Casimir inequalities for a spin-(½, ½, 1) Heisenberg strip with three sites, two squares and one hexagon per cell

Each cell n ∈ ℤ has spins aₙ, bₙ and cₙ of lengths ½, ½ and 1 (ħ = 1), and

H = Σₙ [3 aₙ·bₙ + 2 (aₙ·cₙ + cₙ·aₙ₊₂ + aₙ·bₙ₊₁ + bₙ·aₙ₊₁)].

Bound the ground-state energy per cell, e, in exact rationals by adding angular momenta.

Bounds and percentage ranges are rounded outwards (lower ends down, upper ends up), but a fraction's decimal after ≈ is rounded to the nearest. The gap and percentages come from the printed bounds.

Averaged over n, let x = ⟨aₙ·bₙ⟩, y = ⟨aₙ·cₙ + cₙ·aₙ₊₂⟩/2 and z = ⟨aₙ·bₙ₊₁ + bₙ·aₙ₊₁⟩/2, so that e = 3x + 4y + 4z. A block here is two groups of spins, with one coupling inside each and one between them. The pairs in a group of total length A add up to [A(A + 1) − Σs(s + 1)]/2, and groups of lengths A ≥ B have a scalar product in [−B(A + 1), AB]. A block's lowest level, averaged over its images under the lattice's symmetries, is a linear inequality on the means, and a linear program combines these.

Single bonds give x ≥ −3/4, y ≥ −1 and z ≥ −3/4, so e ≥ −9/4 − 4 − 3 = −37/4 = −9.25.

Blocks of three spins:
- a₁·(b₁ + c₁) ≥ −½×(3/2 + 1), so x + y ≥ −5/4 (the last optimum had −7/4).
- a₃·(c₁ + c₃) ≥ −½×(2 + 1), so y ≥ −3/4 (was −1).
- b₂·(a₁ + a₃) ≥ −½×(1 + 1), so z ≥ −1/2 (was −3/4).
Then e = 3(x + y) + y + 4z ≥ −15/4 − 3/4 − 2 = −13/2 = −6.5. An optimal point is x = −1/2, y = −3/4, z = −1/2.

Blocks of four spins:
- a₃·(c₁ + b₃ + c₃) ≥ −½×(5/2 + 1), so x + 2y ≥ −7/4 (was −2).
- b₂·(a₁ + a₂ + a₃) ≥ −½×(3/2 + 1), so x + 2z ≥ −5/4 (was −3/2).
- a₃·(c₁ + b₂ + c₃) ≥ −½×(5/2 + 1), so 2y + z ≥ −7/4 (was −2).
Then e = (4/3)(x + 2y) + (5/3)(x + 2z) + (2/3)(2y + z) ≥ −7/3 − 25/12 − 7/6 = −67/12 ≈ −5.5833. An optimal point is x = −5/12, y = −2/3, z = −5/12.

Blocks of five spins:
- a₃·(c₁ + b₂ + b₃ + c₃) ≥ −½×(3 + 1), so x + 2y + z ≥ −2 (was −13/6).
Then e = 2(x + 2y + z) + (x + 2z) ≥ −4 − 5/4 = −21/4 = −5.25. An optimal point is x = −3/4, y = −1/2, z = −1/4. Such blocks of six gain nothing in x, y and z alone.

All two-group blocks of up to six among nine consecutive spins (ordered a₁, b₁, c₁, a₂, …), with 18 unknowns, stay at −21/4.

From above, take products of blocks in which two groups at full length are coupled to their least total spin. The projection theorem gives the moments, and a bond between blocks has their product. Periods of 1, 2 and 3 cells were searched.
- Single spins, repeated every cell: point a₁ up and b₁, c₁ down. Then x = −1/4, y = −1/2 and z = −1/4, so e ≤ −15/4 = −3.75.
- Pairs: nothing lower was found.
- Up to five spins, repeated every three cells: couple b₁ + b₂ + c₂ (spin 2) with a₂ to total spin 3/2, pointing down, so that, for example, ⟨b₁·a₂⟩ = −3/8, ⟨a₂·c₂⟩ = −3/4, ⟨bᶻ₁⟩ = −9/20, ⟨cᶻ₂⟩ = −9/10 and ⟨aᶻ₂⟩ = 3/10; couple c₁ + b₃ + c₃ (spin 5/2) with a₃ to total spin 2, pointing down, so that, for example, ⟨a₃·b₃⟩ = −7/20, ⟨c₁·a₃⟩ = −7/10, ⟨bᶻ₃⟩ = −7/15, ⟨cᶻ₁⟩ = −14/15 and ⟨aᶻ₃⟩ = 1/3; point a₁ up. Then x = (−9/40 − 3/8 − 7/20)/3 = −19/60, y = (−7/15 − 3/4 − 2×7/10 − 9/20 − 7/25)/6 = −251/450 and z = (−3/8 − 2×3/20 − 7/30 − 9/40 − 7/50)/6 = −191/900, so e ≤ −403/100 = −4.03.

Numerically, locally translation-invariant density matrices on 9 spins certify e ≥ −4.806 (0.8 s for the best cluster tried), and a matrix-product state of bond dimension 32 certifies e ≤ −4.734 (1 s). The gap between the rational bounds −21/4 and −403/100 is 1.22, about 26% of |e| ≈ 4.734. By the numerical bounds, the rational lower bound's own error is 36 to 43% of that gap.

The matrix-product state has x = −0.366, y = −0.621 and z = −0.288 (uncertified). Its excess over −21/4 is the sum of each inequality's slack times its multiplier:

inequality | slack | multiplier | product
x + 2y + z ≥ −2 | 0.104 | 2 | 0.208
x + 2z ≥ −5/4 | 0.308 | 1 | 0.308

These products, from the rounded means, add up to 0.516.

With coupling J on the y and z bonds, e = 3x + 2Jy + 2Jz. Other blocks then matter too:
- a₂·(b₁ + b₂ + c₂ + b₃) ≥ −½×(5/2 + 1), so x + y + 2z ≥ −7/4.
- a₃·(c₁ + b₂ + b₃ + c₃ + b₄) ≥ −½×(7/2 + 1), so x + 2y + 2z ≥ −9/4.
- a₃·(c₁ + b₂ + c₃ + b₄) ≥ −½×(3 + 1), so y + z ≥ −1.

J | optimal x, y, z | e ≥
0 to 3 | −3/4, −1/2, −1/4 | −9/4 − (3/2)J
3 to 12 | −1/4, −3/4, −1/4 | −3/4 − 2J